Free energy of the Blume–Capel model on the close-packed triangular bilayer with two types of bond

The infinite close-packed triangular bilayer has sites A and B in each cell (x,y). With a bare letter meaning cell 0, the bonds of type 1 are the translates of A–A(1,0), A–A(0,1), A–A(1,−1), A–B, A–B(−1,0), B–B(1,0), B–B(0,1) and B–B(1,−1); those of type 2 are the translates of A–B(0,−1). Each site has a spin σ = +1, 0 or −1. The Boltzmann weight has a factor (7/8)^(σᵢσⱼ) for each bond of type 1, 2^(σᵢσⱼ) for each bond of type 2 and (1/2)^(σᵢ²) for each site. Z sums these weights on a box of N sites with free boundaries. Bound p = lim (ln Z)/N, which is −βf per site.

Bounds are rounded outwards (lower ones down, upper ones up). Gaps and percentages come from the printed numbers.

Give the states +, 0, − independent probabilities (1/4, 1/2, 1/4) on every site. By Gibbs–Bogoliubov, p is at least any state's entropy plus its mean log weight, here 1.0397 + (1/2) ln(1/2), so p ≥ 0.6931.

Order the sites by y, then x, then letter, and write the weight as a product of one factor W per site, which depends on that site and on a few earlier ones, its shield. Summing over the last site turns its W into a number R(shield), and so on backwards, so each site multiplies Z by between min R and max R. Moving a positive factor from some sites in one W to their translates in another leaves p unchanged, and can make R more even. Each site is numbered 0, and its shield 1, 2, … is the first k of its list, but always includes those before the semicolon, with which it interacts.
A: B(−1,0), A(−1,0), A(1,−1), B(0,−1), A(0,−1); B(1,−1), A(2,−1)
B: A, B(−1,0), B(1,−1), B(0,−1); B(2,−1), A(2,−1), A(1,−1)
Shield states are listed up to reversing all spins.

With nothing moved, only the sites that interact with site 0 matter.
A: W = (7/8)^(σ₀σ₁ + σ₀σ₂ + σ₀σ₃ + σ₀σ₅) · 2^(−σ₀² + σ₀σ₄). The 122 sums run from R(++−0−) = 2×0.500 + 1 = 2.000 to R(+++−+) = 0.147 + 1 + 1.706 = 2.853.
B: W = (7/8)^(σ₀σ₁ + σ₀σ₂ + σ₀σ₃ + σ₀σ₄) · (1/2)^(σ₀²). The 41 sums run from R(++−−) = 2×0.500 + 1 = 2.000 to R(++++) = 0.293 + 1 + 0.853 = 2.146.
Hence, rounding outwards, 2.000 × 2.000 ≤ e^(2p) ≤ 2.853 × 2.147, and 0.693 ≤ p ≤ 0.907.

At k = 4, move factors from 4 of A to 0 of B; 3,4 of A to 0,1 of A; 1,4 of A to 0,3 of B; 4,5 of A to 0,1 of B; 3,4 of B to 0,2 of B and 2,4 of A to 1,3 of B.
A: W = (7/8)^(σ₀σ₁ + σ₀σ₂ + σ₀σ₃ + σ₀σ₅) · 2^(−σ₀² + σ₀σ₄) · (19/21)^(σ₄²) · (20/21)^(σ₀σ₁ − σ₃σ₄ − σ₄σ₅) · (16/15)^(σ₁σ₄) · (31/30)^(σ₂σ₄). The 122 sums run from R(0+00−) = 2×0.500 + 1 = 2.000 to R(+++++) = 0.6138 + 1.0995 + 0.4924 ≈ 2.206.
B: W = (7/8)^(σ₀σ₁ + σ₀σ₂ + σ₀σ₃ + σ₀σ₄) · (1/2)^(σ₀²) · (21/19)^(σ₀²) · (15/16)^(σ₀σ₃) · (20/21)^(σ₀σ₁) · (68/67)^(σ₀σ₂ − σ₃σ₄) · (30/31)^(σ₁σ₃). The 41 sums run from R(+−+0) = 0.4117 + 0.9677 + 0.6948 ≈ 2.074 to R(++−+) = 0.45751 + 1.04876 + 0.73421 ≈ 2.240.
Hence, rounding outwards, 2.000 × 2.074 ≤ e^(2p) ≤ 2.206 × 2.241, and 0.711 ≤ p ≤ 0.800.

Next, arbitrary moved factors are optimized for each side separately, the lower one by a local search. The upper bound is then the Markov entropy decomposition, which replaces the entropy per site by that of a site given its shield. Gaps are relative to Δ = p − 0.6365, the gain over uniformly random states, which is 0.0998 at the midpoint of the best bounds.
k | shield states | p ≥ | p ≤ | gap/Δ | time
4 | 163 | 0.725 | 0.747 | 22% | 0.3 s
5 | 244 | 0.725 | 0.746 | 21% | 0.4 s
6 | 730 | 0.7317 | 0.7410 | 9.3% | 0.9 s
7 | 2,188 | 0.7351 | 0.7374 | 2.3% | 4 s

Adding A(2,−1) for A and A(1,−1) for B at k = 7 divides the gap by 4.0. The Bethe approximation, 0.7336, lies 1.5% of Δ below the best lower bound. At k = 5, the upper bound is 0.907 with nothing moved, 0.815 with one-site factors and 0.746 with pairs, as with all factors.

The local distribution that attains the k = 7 upper bound has, uncertified, ⟨σᵢσⱼ⟩ = −0.051 on type 1, ⟨σᵢσⱼ⟩ = 0.198 on type 2 and ⟨σᵢ²⟩ = 0.545, against 0, 0 and 0.500 in the product state. With the weight (1/2)^(σᵢ²) changed to w^(σᵢ²), the bounds on p are these.
w | product state ≥ | k = 5 ≥ | k = 5 ≤
1/5 | 0.336 | 0.3466 | 0.3541
1/3 | 0.510 | 0.531 | 0.546
2/5 | 0.587 | 0.613 | 0.630
1/2 | 0.693 | 0.725 | 0.746
3/5 | 0.788 | 0.827 | 0.851
2/3 | 0.847 | 0.890 | 0.916
4/5 | 0.955 | 1.006 | 1.034